Raising a lower bound with cutting planes, one fixed square at a time: 4 electrons in 4 orbitals of the molecule N#CC1=CO1

The molecule C₃HNO (SMILES N#CC1=CO1, with its heavy atoms numbered from the left). It lies in the xy plane. Bond lengths in Å: C3–C4 1.30; C3–O 1.59. We keep 4 electrons in 4 localized RHF/6-31G orbitals, and freeze the other 30. Filled in the mean field: 1 = sp(C3) − p(O), 2 = πz(C3–C4). Empty: 3 = πz*(C3–C4), 4 = σ*(C3–O).

Let a_p and b_p remove an up and a down electron from orbital p, and E_pq = a_p†a_q + b_p†b_q. Then H = Σ h_pq E_pq + ½ Σ (pq|rs) (E_pq E_rs − δ_qr E_ps) is defined by these rounded integrals, with h_pq = h_qp and (pq|rs) = (qp|rs) = (rs|pq). Any others are set to zero. That can drop small repulsion integrals. With that and the rounding, this H is only a model of the active space. Energies are in millihartree.
h11 = −1871, h22 = −1649, h33 = −1336, h44 = −1453, h14 = −29, h23 = −44
(11|11) = 601, (11|22) = 344, (11|33) = 361, (11|44) = 523, (22|22) = 470, (22|33) = 456, (22|44) = 433, (33|33) = 500, (33|44) = 411, (44|44) = 605
(12|12) = 7, (13|13) = 9, (14|14) = 127, (23|23) = 131, (24|24) = 18, (34|34) = 14
(11|14) = −95, (11|23) = 6, (22|14) = 67, (22|23) = 36, (33|14) = 42, (33|23) = −36, (44|14) = 22, (44|23) = 77
(12|13) = 4, (12|24) = 10, (12|34) = 8, (13|24) = 9, (13|34) = 7, (14|23) = 47, (24|34) = 14

E₀ is the lowest energy of this finite-basis H for N↑ = 2 up and N↓ = 2 down electrons. Write u_p = a_p†a_p and d_p = b_p†b_p for the occupations. ⟨H⟩ is linear in the moments, the expectation values of normal-ordered products, which make up the reduced density matrices (RDMs). As H is real, we can take the state to be real, so that a product and its adjoint have the same moment. We also average every state over exchanging up and down, so that ⟨d1⟩ = ⟨u1⟩ and so on. Minimizing ⟨H⟩ over all values of the moments that meet a chosen set of necessary conditions is a semidefinite program, and gives a lower bound (the variational 2-RDM method, or bootstrap).

The N-representability conditions that we impose are:
- Sum rules: ⟨(N↑ − 2)X⟩ = ⟨(N↓ − 2)X⟩ = 0, where X is 1, a_p†a_q or b_p†b_q.
- Box bounds: a product of occupations has a moment between 0 and 1, and any other moment is within ±0.5.
- ⟨A†A⟩ ≥ 0 for each single operator A that is a product of one or two creators or annihilators.
- The square O†O has ⟨O†O⟩ ≥ 0 for every real combination O of the operators in a chosen basis, so that their moment matrix ⟨A†B⟩ is positive semidefinite. It has a block for each way of changing N↑ and N↓, up to exchanging them: a†a (with b†b and 1), a†b, aa, ba, a†a†, a†b†, a and a†. Complete blocks give the P (pair), Q (hole pair) and G (particle–hole) conditions.

This H is small enough to diagonalize, so we do that first. To make a trial state, we take the main kets of the exact lowest state, and optimize and round their amplitudes. This trial state, which we don't normalize, gives an upper bound. In its kets, pq creates the singlet pair a_p†b_q† + a_q†b_p†, and pp creates a_p†b_p†.
ψ = 200|11 22⟩ − 35|11 33⟩ − 22|22 44⟩ − 8|14 23⟩ − 7|11 23⟩ + 6|14 22⟩ + 5|33 44⟩ − 4|13 24⟩ + 3|23 44⟩ − 2|14 33⟩
Its energy is U ≈ −4650.276, and its correlation energy, counted from its first ket, is 43. The orbitals hold 1.97, 1.93, 0.07 and 0.03 electrons. By the gap we mean U minus the lower bound, and by a gain or loss a rise or fall of the lower bound. We also solve with complete blocks beforehand, and use that bound and E₀ to judge our progress and decide when to stop.

We start with the operators that come nearest to annihilating ψ, those whose ⟨A†A⟩ in ψ is under 0.2 times its average over all states with this number and spin:
Block a†a: all but the constant, u1, u2, a3†a1, a3†a2, a4†a1, a4†a2, d1, d2, b3†b1, b3†b2, b4†b1 and b4†b2
Block a†b: all but a3†b1, a3†b2, a4†b1 and a4†b2
Block aa: all but a2a1
Block ba: all but b1a1, b2a1, b1a2 and b2a2
Block a†a†: all but a3†a4†
Block a†b†: all but a3†b3†, a3†b4†, a4†b3† and a4†b4†
Block a: a3, a4
Block a†: a1†, a2†
The bound is then −5080.

Instead of enlarging the basis, we now add cutting planes: single conditions ⟨O†O⟩ ≥ 0, in which O has up to 5 terms with fixed coefficients. The most violated cut on a few operators is the lowest eigenvector of their moment matrix at the minimizer. We also try 1 − θ times that matrix plus θ times the trial state's, which favours an O that nearly annihilates ψ. The eigenvectors are scaled and rounded to integers.

If the square averages to −v at the minimizer and to s in ψ, then moving the minimizer a fraction v/(v + s) of the way to ψ satisfies the cut. So its gain has the ceiling gap × v/(v + s). At each step we search all the operators, in the basis or not, for small sets that give a violated cut, and shortlist up to ten by cheap estimates that use ψ. We make their cuts for θ = 0, 0.5, 0.8 and 0.95, and discard any that the minimizer satisfies. We try the rest by solving again, and keep the best. Those that we show or work through are picked afterwards: the winner, and a random sample that favours cuts from the same set. Choices are made before rounding, and ties or very near ties are broken arbitrarily. Gains, losses and computed bounds follow from the rounded gaps, so a very small gain or loss shows as zero. Moments, matrix entries, weights and other diagnostics are each rounded from unrounded values, so they can disagree in the last digits, or show as zero when small. Numbers are computed in floating point unless they are called proved. Proved bounds are rounded outwards, and the windows between them come from the printed numbers, as do percentages. By the minimizer we mean the optimal moments, taken near their analytic centre if they aren't unique.

The dual solution is a certificate: it writes ⟨H⟩ as the bound plus nonnegative terms, such as weighted squares. A term's slack is its value in ψ, so the slacks add up to the gap and show where the bound, or ψ, falls short. In a tight certificate, an operator's square can therefore have a large weight only if the operator nearly annihilates ψ. A certificate's split into squares isn't unique, so squares that we quote in different places can come from different splits.

Step 1. The gap is 430. We try 33 cuts, and show 7.
The minimizer has ⟨a1†a2†a4a3⟩ = 0.5 (0.02 in ψ; coefficient −152 in ⟨H⟩, counting every term with this moment) and ⟨a1†b2†b3a4⟩ = −0.5 (−0.04 in ψ; coefficient 188 in ⟨H⟩). For A = a1†a4, B = b1†b4, C = a3†a2 and D = b3†b2,
⟨A†A⟩ = ⟨u4⟩ − ⟨u1u4⟩ = 0
⟨A†B⟩ = ⟨a1†b4†b1a4⟩ = 0, ⟨B†B⟩ = ⟨u4⟩ − ⟨u1u4⟩ = 0
⟨A†C⟩ = −⟨a1†a2†a4a3⟩ = −0.5, ⟨B†C⟩ = ⟨a1†b2†b3a4⟩ = −0.5, ⟨C†C⟩ = ⟨u2⟩ − ⟨u2u3⟩ = 1
⟨A†D⟩ = ⟨a1†b2†b3a4⟩ = −0.5, ⟨B†D⟩ = −⟨a1†a2†a4a3⟩ = −0.5, ⟨C†D⟩ = ⟨a2†b3†b2a3⟩ = 0, ⟨D†D⟩ = ⟨u2⟩ − ⟨u2u3⟩ = 1
In ψ, these entries are 0.015; 0.0025, 0.015; −0.019, −0.038, 0.97; −0.038, −0.019, 0.00, 0.97.
θ | O | ⟨O†O⟩ | in ψ | ceiling | gain
0 | 2A + 2B + C + D | −6.0 | 1.6 | 339 | 114
0.8 | 4A + 4B + C + D | −14 | 1.6 | 386 | 133
0.95 | 7A + 7B + C + D | −26 | 2.1 | 398 | 141
0.5 | 4 a1†a4 + a3†a2 + b3†b2 | −6.0 | 1.7 | 335 | 114
0 | 2 b1†b4 + a4†a1 | −1.0 | 0.61 | 267 | 64
0.95 | 8 b3a3 + 7 b4a4 + 2 b2a2 + b1a1 | −40 | 0.4 | 426 | 49
0.5 | 3 b4a4 + b1a1 | −2.0 | 0.44 | 352 | 85
We keep the square of 7 a1†a4 + 7 b1†b4 + a3†a2 + b3†b2. Since b1†b4 puts an electron into the nearly full sp(C3) − p(O), it nearly annihilates ψ, and its square averages to only 0.015 there.

Step 2. The gap is 288.6. We try 31 cuts, and show 7.
Terms with most slack, taking at most one from each block: 254(0.5 + ⟨a1†b1†b4a4⟩) has 99; 262(0.5 + ⟨a2†b2†b3a3⟩) has 87.
The minimizer has ⟨a1†b1†b4a4⟩ = −0.5 (−0.11 in ψ; coefficient 254 in ⟨H⟩). For A = a1†b1† and B = a4†b4†,
⟨A†A⟩ = 1 − 2⟨u1⟩ + ⟨u1d1⟩ = 0
⟨A†B⟩ = ⟨a1†b1†b4a4⟩ = −0.5, ⟨B†B⟩ = 1 − 2⟨u4⟩ + ⟨u4d4⟩ = 1
In ψ, these entries are 0.0125; −0.1096, 0.981.
θ | O | ⟨O†O⟩ | in ψ | ceiling | gain
0 | 2A + B | −1.0 | 0.59 | 182 | 63.5
0.5 | 3A + B | −2.0 | 0.44 | 237 | 82.9
0.8 | 5A + B | −4.0 | 0.20 | 275 | 58.9
0.95 | 7A + B | −6.0 | 0.06 | 286 | 36.9
0.8 | 4 a1†a4 + 2 a2†a3 + b4†b1 | −5.0 | 0.49 | 263 | 59.4
0.95 | 7 b1†b4 + a4†a1 | −6.0 | 0.20 | 279 | 3.7
0 | 2 a1†b1† + 2 a2†b2† + a3†b3† + a4†b4† | −6.0 | 1.0 | 247 | 36.0
We keep the square of 3 a1†b1† + a4†b4†. Since a1†b1† puts an electron into the nearly full sp(C3) − p(O), it nearly annihilates ψ, and its square averages to only 0.013 there.

Step 3. The gap is 205.7. We try 22 cuts, and show 8.
Slack in each block or other part of the certificate, leaving out any that rounds to zero: box bounds 150, a†a 16, cuts 30, a†b 7, ba 1, a†b† 2.
Terms with most slack: 262(0.5 + ⟨a2†b2†b3a3⟩) has 87; the square of a1†b1† + 0.33 a4†b4† with weight 381 has 18.
The minimizer has ⟨a2†b2†b3a3⟩ = −0.5 (−0.17 in ψ; coefficient 262 in ⟨H⟩). For A = a2†a3 and B = b3†b2,
⟨A†A⟩ = ⟨u3⟩ − ⟨u2u3⟩ = 0.0184
⟨A†B⟩ = ⟨a2†b2†b3a3⟩ = −0.5, ⟨B†B⟩ = ⟨u2⟩ − ⟨u2u3⟩ = 0.982
In ψ, these entries are 0.033; −0.17, 0.97.
θ | O | ⟨O†O⟩ | in ψ | ceiling | gain
0 | 2A + B | −0.94 | 0.42 | 142 | 58.7
0.5 | 3A + B | −1.9 | 0.25 | 182 | 49.6
0.8 | 4A + B | −2.7 | 0.14 | 196 | 35.8
0.95 | 5A + B | −3.6 | 0.10 | 200 | 27.7
0.8 | 4 a1†b3 + 4 a2†b4 − a3†b1 − a4†b2 | −14 | 1.4 | 187 | 32.2
0.5 | 3 a2†b3 − a3†b2 | −1.9 | 0.22 | 184 | 68.2
0.95 | 8 b4a3 + 8 b3a4 + b2a1 + b1a2 | −29 | 0.6 | 202 | 29.4
0.5 | 3 b3a3 + b2a2 | −2.0 | 0.22 | 185 | 75.1
We keep the square of 3 b3a3 + b2a2. To see why b3a3 and b2a2 go together, note that b3a3|11 33⟩ = b2a2|11 22⟩. These kets have amplitudes −35 and 200 in ψ, so they cancel in b3a3 + 0.17 b2a2. Its square averages to 0.00011 in ψ, against 0.030 for b3a3 alone.

Step 4. The gap is 130.6. We try 36 cuts, and show 9.
Terms with most slack: 51(0.5 + ⟨a1†b2†b3a4⟩) has 24; the square of a1†b1† + 0.33 a4†b4† with weight 381 has 18; 36(0.5 + ⟨a2†b2†b4a4⟩) has 18.
The minimizer has ⟨a1†b2†b3a4⟩ = −0.5 (−0.04 in ψ; coefficient 188 in ⟨H⟩). For A = b3a4 and B = b2a1,
⟨A†A⟩ = ⟨u3d4⟩ = 0.0553
⟨A†B⟩ = ⟨a1†b2†b3a4⟩ = −0.5, ⟨B†B⟩ = ⟨u1d2⟩ = 0.77
In ψ, these entries are 0.0028; −0.0382, 0.954.
θ | O | ⟨O†O⟩ | in ψ | ceiling | gain
0 | 2A + B | −1.0 | 0.81 | 72 | 12.5
0.5 | 3A + B | −1.7 | 0.75 | 91 | 14.7
0.8 | 6A + B | −3.2 | 0.60 | 110 | 11.5
0.95 | 14A + B | −2.4 | 0.43 | 111 | 0.2
0 | 3 a1†a3 + 3 a2†a4 + 2 b3†b1 + 2 b4†b2 | −17 | 7.2 | 92 | 25.1
0.8 | 4 a1†b3 + 4 a2†b4 − a3†b1 − a4†b2 | −13 | 1.4 | 118 | 33.3
0 | 2 a1†b3 − a4†b2 | −1.0 | 0.81 | 72 | 12.9
0.8 | 6 a2†b4 − a3†b1 | −4.2 | 0.58 | 115 | 16.2
0.8 | 3 a1†b2† + 3 a2†b1† + a3†b4† + a4†b3† | −8.9 | 1.3 | 114 | 25.3
We keep the square of 4 a1†b3 + 4 a2†b4 − a3†b1 − a4†b2.

Step 5. The gap is 97.3. We try 28 cuts, and show 7.
Terms with most slack: the square of a1†b1† + 0.33 a4†b4† with weight 381 has 18; 36(0.5 + ⟨a1†b2†b4a3⟩) has 17.
The minimizer has ⟨a1†b2†b4a3⟩ = −0.5 (−0.02 in ψ; coefficient 36 in ⟨H⟩). For A = b2†b4 and B = a3†a1,
⟨A†A⟩ = ⟨u4⟩ − ⟨u2u4⟩ = 0.059
⟨A†B⟩ = ⟨a1†b2†b4a3⟩ = −0.5, ⟨B†B⟩ = ⟨u1⟩ − ⟨u1u3⟩ = 0.80
In ψ, these entries are 0.0017; −0.0195, 0.95.
θ | O | ⟨O†O⟩ | in ψ | ceiling | gain
0 | 2A + B | −1.0 | 0.88 | 52 | 8.5
0.5 | 3A + B | −1.7 | 0.85 | 65 | 9.7
0.8 | 7A + B | −3.3 | 0.76 | 79 | 5.0
0.8 | 4 a2†a4 − 4 b2†b4 − a3†a1 + b3†b1 | −12 | 1.4 | 87 | 23.8
0 | 2 a2†a4 + b3†b1 | −1.0 | 0.88 | 52 | 8.5
0.8 | 7 b3a4 + b1a2 | −3.1 | 0.82 | 77 | 4.2
0.95 | 9 a1†b2† + 9 a2†b1† + a3†b4† + a4†b3† | −8.7 | 0.53 | 92 | 2.0
We keep the square of 4 a2†a4 − 4 b2†b4 − a3†a1 + b3†b1.

Step 6. The gap is 73.5. We try 26 cuts, and show 7.
The minimizer has ⟨a1†b1†b3a3⟩ = 0.5 (0.00 in ψ; coefficient 18 in ⟨H⟩). For A = a1†a3 and B = b3†b1,
⟨A†A⟩ = ⟨u3⟩ − ⟨u1u3⟩ = 0
⟨A†B⟩ = ⟨a1†b1†b3a3⟩ = 0.5, ⟨B†B⟩ = ⟨u1⟩ − ⟨u1u3⟩ = 1
In ψ, these entries are 0.0017; 0, 0.95.
θ | O | ⟨O†O⟩ | in ψ | ceiling | gain
0 | 2A − B | −1.0 | 1.0 | 37 | 4.5
0.5 | 4A − B | −3.0 | 1.0 | 55 | 4.2
0.8 | 7A − B | −6.0 | 1.0 | 63 | 1.4
0.95 | 25A − B | −24 | 2.0 | 68 | 0.3
0 | 2 b1†b3 − a3†a1 − b2†b4 | −1.6 | 0.92 | 47 | 3.0
0.5 | 4 a1†b3 + a3†b1 | −3.0 | 1.0 | 55 | 3.1
0.8 | 7 b3a3 − b1a1 | −6.0 | 2.4 | 53 | 0.7
We keep the square of 2 a1†a3 − b3†b1.

Step 7. The gap is 69.0. We try 32 cuts, and show 9.
The minimizer has ⟨a1†b2†b3a4⟩ = −0.15 (−0.04 in ψ; coefficient 188 in ⟨H⟩). For A = a1†a4, B = a2†a3, C = b3†b2 and D = b4†b1,
⟨A†A⟩ = ⟨u4⟩ − ⟨u1u4⟩ = 0
⟨A†B⟩ = −⟨a1†a3†a4a2⟩ = 0, ⟨B†B⟩ = ⟨u3⟩ − ⟨u2u3⟩ = 0
⟨A†C⟩ = ⟨a1†b2†b3a4⟩ = −0.1488, ⟨B†C⟩ = ⟨a2†b2†b3a3⟩ = −0.1667, ⟨C†C⟩ = ⟨u2⟩ − ⟨u2u3⟩ = 1
⟨A†D⟩ = ⟨a1†b1†b4a4⟩ = −0.1667, ⟨B†D⟩ = ⟨a1†b2†b3a4⟩ = −0.149, ⟨C†D⟩ = −⟨a1†a3†a4a2⟩ = 0, ⟨D†D⟩ = ⟨u1⟩ − ⟨u1u4⟩ = 1
In ψ, these entries are 0.015; 0.010, 0.033; −0.038, −0.17, 0.97; −0.11, −0.038, 0.01, 0.98.
θ | O | ⟨O†O⟩ | in ψ | ceiling | gain
0 | 3A + 3B + C + D | −1.8 | 0.45 | 55 | 0.0
0.5 | 4A + 4B + C + D | −3.0 | 0.21 | 64 | 1.5
0.8 | 5A + 5B + C + D | −4.3 | 0.11 | 67 | 2.4
0.95 | 14A + 13B + 3C + 2D | −30 | 0.3 | 68 | 2.5
0.5 | 4 a1†a3 − 4 a2†a4 − b3†b1 | −2.6 | 0.85 | 52 | 0.1
0.8 | 14 a1†a3 − b3†b1 | −6.0 | 1.3 | 57 | 0.1
0.8 | 7 a1†a4 + b4†b1 | −1.3 | 0.20 | 60 | 0.0
0.95 | 40 b1†b3 − a3†a1 | −19 | 3.6 | 58 | 0.0
0 | 3 a1†b4 + 3 a2†b3 − a3†b2 − a4†b1 | −2.4 | 0.53 | 57 | 0.0
We keep the square of 14 a1†a4 + 13 a2†a3 + 3 b3†b2 + 2 b4†b1. Note that a1†a4|22 44⟩ = b4†b1|11 22⟩. These kets have amplitudes −22 and 200 in ψ, so they cancel in a1†a4 + 0.11 b4†b1. Its square averages to 0.0032 in ψ, against 0.015 for a1†a4 alone.

Step 8. The gap is 66.5. We try 22 cuts, and show 6.
Slack by part: box bounds 9, a†a 10, cuts 41, a†b 4, ba 2, a†b† 1.
Terms with most slack: the square of a1†b1† + 0.33 a4†b4† with weight 359 has 17; 18(0.5 + ⟨a2†b2†b4a4⟩) has 9.
The minimizer has ⟨a1†a2†a4a3⟩ = 0.14 (0.02 in ψ; coefficient −152 in ⟨H⟩). For A = a2†a3, B = b1†b4, C = a4†a1 and D = b3†b2,
⟨A†A⟩ = ⟨u3⟩ − ⟨u2u3⟩ = 0
⟨A†B⟩ = ⟨a1†b3†b2a4⟩ = 0, ⟨B†B⟩ = ⟨u4⟩ − ⟨u1u4⟩ = 0
⟨A†C⟩ = −⟨a1†a2†a4a3⟩ = −0.14, ⟨B†C⟩ = ⟨a1†b1†b4a4⟩ = −0.167, ⟨C†C⟩ = ⟨u1⟩ − ⟨u1u4⟩ = 1
⟨A†D⟩ = ⟨a2†b2†b3a3⟩ = −0.167, ⟨B†D⟩ = −⟨a1†a2†a4a3⟩ = −0.14, ⟨C†D⟩ = ⟨a1†b3†b2a4⟩ = 0, ⟨D†D⟩ = ⟨u2⟩ − ⟨u2u3⟩ = 1
In ψ, these entries are 0.033; 0.0043, 0.0154; −0.019, −0.1096, 0.984; −0.169, −0.019, 0.004, 0.966.
θ | O | ⟨O†O⟩ | in ψ | ceiling | gain
0 | 3A + 3B + C + D | −1.7 | 0.57 | 50 | 16.2
0.5 | 4A + 4B + C + D | −2.9 | 0.34 | 60 | 21.0
0.8 | 5A + 5B + C + D | −4.1 | 0.22 | 63 | 23.9
0.95 | 14A + 14B + 3D + 2C | −30 | 0.9 | 65 | 24.8
0.5 | 4 a2†b4 − a4†b2 | −3.0 | 1.0 | 50 | 6.5
0.5 | 4 a2†b2† + a4†b4† | −3.0 | 1.5 | 44 | 5.8
We keep the square of 14 a2†a3 + 14 b1†b4 + 3 b3†b2 + 2 a4†a1. Note that b1†b4|22 44⟩ = a4†a1|11 22⟩. These kets have amplitudes −22 and 200 in ψ, so they cancel in b1†b4 + 0.11 a4†a1. Its square averages to 0.0032 in ψ, against 0.015 for b1†b4 alone.

Step 9. The gap is 41.7. We try 18 cuts, and show 7.
Slack by part: box bounds 9.2, single operators 0.8, a†a 4.4, cuts 21.6, a†b 1.3, aa 0.1, ba 1.3, a†a† 0.1, a†b† 2.9.
Terms with most slack: the square of a1†b1† + 0.33 a4†b4† with weight 218 has 11; 18(0.5 + ⟨a2†b2†b4a4⟩) has 9; the square of b3a3 + 0.33 b2a2 with weight 158 has 3.8.
The minimizer has ⟨a2†b2†b4a4⟩ = −0.5 (0.00 in ψ; coefficient 36 in ⟨H⟩). For A = a2†b4 and B = a4†b2,
⟨A†A⟩ = ⟨u4⟩ − ⟨u2d4⟩ = 0
⟨A†B⟩ = −⟨a2†b2†b4a4⟩ = 0.5, ⟨B†B⟩ = ⟨u2⟩ − ⟨u2d4⟩ = 1
In ψ, these entries are 0.0024; 0, 0.95.
θ | O | ⟨O†O⟩ | in ψ | ceiling | gain
0 | 2A − B | −1.0 | 1.0 | 20.9 | 4.5
0.5 | 4A − B | −3.0 | 1.0 | 31 | 6.7
0.8 | 7A − B | −6.0 | 1.1 | 35 | 7.7
0.95 | 24A − B | −23 | 2.3 | 38 | 4.6
0.95 | 25 a2†a4 + b4†b2 | −24 | 2.0 | 38 | 3.0
0.5 | 4 b2†b4 + a4†a2 | −3.0 | 1.0 | 31 | 6.7
0 | 2 b4a4 + b2a2 | −1.0 | 1.0 | 20.9 | 4.5
We keep the square of 7 a2†b4 − a4†b2.

Step 10. The gap is 34.0. We try 24 cuts, and show 7.
The minimizer has ⟨a1†b1†b3a3⟩ = −0.32 (0.00 in ψ; coefficient 18 in ⟨H⟩). For A = a1†b1†, B = a3†b3† and C = a4†b4†,
⟨A†A⟩ = 1 − 2⟨u1⟩ + ⟨u1d1⟩ = 0
⟨A†B⟩ = ⟨a1†b1†b3a3⟩ = −0.316, ⟨B†B⟩ = 1 − 2⟨u3⟩ + ⟨u3d3⟩ = 1
⟨A†C⟩ = ⟨a1†b1†b4a4⟩ = −0.167, ⟨B†C⟩ = ⟨a3†b3†b4a4⟩ = 0, ⟨C†C⟩ = 1 − 2⟨u4⟩ + ⟨u4d4⟩ = 1
In ψ, these entries are 0.01251; 0, 0.96; −0.1096, 0, 0.981.
θ | O | ⟨O†O⟩ | in ψ | ceiling | gain
0 | 6A + 2B + C | −4.6 | 4.0 | 18.2 | 0.1
0.5 | 6A + B + C | −3.8 | 1.1 | 26.4 | 0.2
0.8 | 14A + 2C + B | −13 | 1.2 | 31 | 0.2
0.95 | 40A + 5C + B | −66 | 1.7 | 33 | 0.2
0.95 | 16 b3a3 + 14 b4a4 + 3 b2a2 + 2 b1a1 | −39 | 0.3 | 34 | 1.3
0 | 3 a1†b1† + 2 a2†b2† + a3†b3† | −1.6 | 0.52 | 25.7 | 0.1
0.95 | 10 a1†b1† + 10 a2†b2† + 2 a3†b3† + a4†b4† | −19 | 0.1 | 34 | 0.5
We keep the square of 16 b3a3 + 14 b4a4 + 3 b2a2 + 2 b1a1. Note that b4a4|22 44⟩ = b1a1|11 22⟩. These kets have amplitudes −22 and 200 in ψ, so they cancel in b4a4 + 0.11 b1a1. Its square averages to 0.00027 in ψ, against 0.013 for b4a4 alone.

Step 11. The gap is 32.7. We try 25 cuts, and show 8.
The minimizer has ⟨u2d2⟩ = 0.80 (0.96 in ψ). For A = a2†b2† and B = a3†b3†,
⟨A†A⟩ = 1 − 2⟨u2⟩ + ⟨u2d2⟩ = 0.0073
⟨A†B⟩ = ⟨a2†b2†b3a3⟩ = −0.214, ⟨B†B⟩ = 1 − 2⟨u3⟩ + ⟨u3d3⟩ = 0.85
In ψ, these entries are 0.02987; −0.1694, 0.963.
θ | O | ⟨O†O⟩ | in ψ | ceiling | gain
0 | 4A + B | −0.75 | 0.086 | 29.3 | 3.5
0.5 | 5A + B | −1.1 | 0.02 | 32 | 3.1
0.95 | 11A + 2B | −5.1 | 0.01 | 33 | 2.7
0.8 | 5 a1†a4 + 4 a2†a3 + b2†b3 + b3†b2 + b4†b1 | −1.5 | 0.19 | 29.0 | 7.2
0.5 | 4 a1†a4 + 3 a2†a3 + b3†b2 + b4†b1 | −1.2 | 0.32 | 25.8 | 5.8
0.5 | 6 a1†a4 + b3†b2 + b4†b1 | −1.2 | 0.75 | 20.1 | 3.0
0.8 | 8 a2†b3 + 6 a1†b4 − 2 a3†b2 − a4†b1 | −6.2 | 0.26 | 31 | 3.1
0 | 7 a2†b3 − 2 a3†b2 − a4†b1 | −1.7 | 1.3 | 18.5 | 3.0
We keep the square of 5 a1†a4 + 4 a2†a3 + b2†b3 + b3†b2 + b4†b1. Note that a2†a3|11 33⟩ = b3†b2|11 22⟩. These kets have amplitudes −35 and 200 in ψ, so they cancel in a2†a3 + 0.17 b3†b2. Its square averages to 0.0035 in ψ, against 0.033 for a2†a3 alone.

Steps 12 to 24, showing only what we keep:
step | gap | θ | O | ⟨O†O⟩ | in ψ | ceiling | gain
12 | 25.47 | 0 | 5 a1†b1† + a4†b4† | −0.56 | 0.20 | 18.8 | 5.17
13 | 20.30 | 0.5 | 14 a2†b2† + 3 a3†b3† + a4†b4† | −8.1 | 1.3 | 17.5 | 2.54
14 | 17.76 | 0 | 6 a1†a3 − 6 b1†b3 − a4†a2 + b4†b2 | −1.1 | 1.2 | 8.5 | 1.51
15 | 16.25 | 0.5 | 7 a2†b3 + 6 a1†b4 − 2 a3†b2 − a4†b1 | −3.5 | 0.46 | 14.4 | 0.51
16 | 15.74 | 0.8 | 12 a1†a4 + 12 b2†b3 + 3 a3†a2 + 2 b4†b1 | −2.8 | 1.2 | 11.0 | 2.05
17 | 13.69 | 0.5 | 19 b2†b3 + 14 b1†b4 + 5 a3†a2 + 3 a4†a1 + b4†b1 | −6.0 | 2.7 | 9.4 | 0.65
18 | 13.04 | 0.8 | 8 a1†b1† + a2†b2† + a4†b4† | −0.52 | 0.058 | 11.7 | 0.76
19 | 12.28 | 0 | 5 b3a3 + b2a2 | −0.37 | 0.016 | 11.8 | 0.09
20 | 12.19 | 0.5 | 30 a1†a4 + 15 b2†b3 + 5 b4†b1 + 4 a3†a2 + 2 b3†b2 | −7.4 | 4.4 | 7.6 | 0.90
21 | 11.29 | 0.5 | 7 a1†b4 + 3 a3†b3 − a4†b1 | −0.32 | 0.077 | 9.1 | 0.22
22 | 11.07 | 0 | 6 a2†b2† + a3†b3† | −0.25 | 0.006 | 10.8 | 0.19
23 | 10.88 | 0 | 6 b3a3 + b2a2 | −0.046 | 0.0056 | 9.7 | 0.07
24 | 10.81 | 0.5 | 7 a1†b4 − 5 a2†b2 − a4†b1 | −0.29 | 0.11 | 7.8 | 0.12

With 24 cuts, the bound is −4660.97 and the gap is 10.69. We stop here to keep the program small. These are the cuts' weights in the final certificate, and what each is now worth:
step | gain when added | weight now | loss if removed now
1 | 141 | 0 | 0.00
2 | 82.9 | 0 | 0.00
3 | 75.1 | 0 | 0.00
4 | 33.3 | 0 | 0.00
5 | 23.8 | 0 | 0.00
6 | 4.5 | 0 | 0.00
7 | 2.5 | 0 | 0.00
8 | 24.8 | 0 | 0.00
9 | 7.7 | 0 | 0.00
10 | 1.3 | 0.28 | 4.10
11 | 7.2 | 1.4 | 0.09
12 | 5.17 | 0.004 | 0.00
13 | 2.54 | 0.22 | 0.49
14 | 1.51 | 0 | 0.00
15 | 0.51 | 0.95 | 3.23
16 | 2.05 | 0 | 0.00
17 | 0.65 | 0.49 | 1.92
18 | 0.76 | 3.1 | 0.87
19 | 0.09 | 0 | 0.00
20 | 0.90 | 0.34 | 1.50
21 | 0.22 | 0.65 | 0.02
22 | 0.19 | 1.8 | 0.27
23 | 0.07 | 2.1 | 0.07
24 | 0.12 | 0.90 | 0.12
Putting the cuts' terms into the basis instead (16 more operators), so that the solver can choose the coefficients, leaves a gap of 5.05.

Completing every block, which gives all of P, Q and G, would leave a gap of 2.586. Adding the T1 and T2 conditions as well, ⟨O†O + OO†⟩ ≥ 0 for every cubic O, would leave 0.324.

The sum-of-squares certificate for the conditions that we chose, rounded to rational numbers and verified in exact arithmetic, proves E₀ ≥ −4660.97.

With the trial state, we have proved −4660.97 ≤ E₀ ≤ −4650.27, a window of 10.70, or 25% of ψ's correlation energy. Our earlier diagonalization gave E₀ ≈ −4650.56, so the lower bound is off by 10.41 and the upper by 0.29.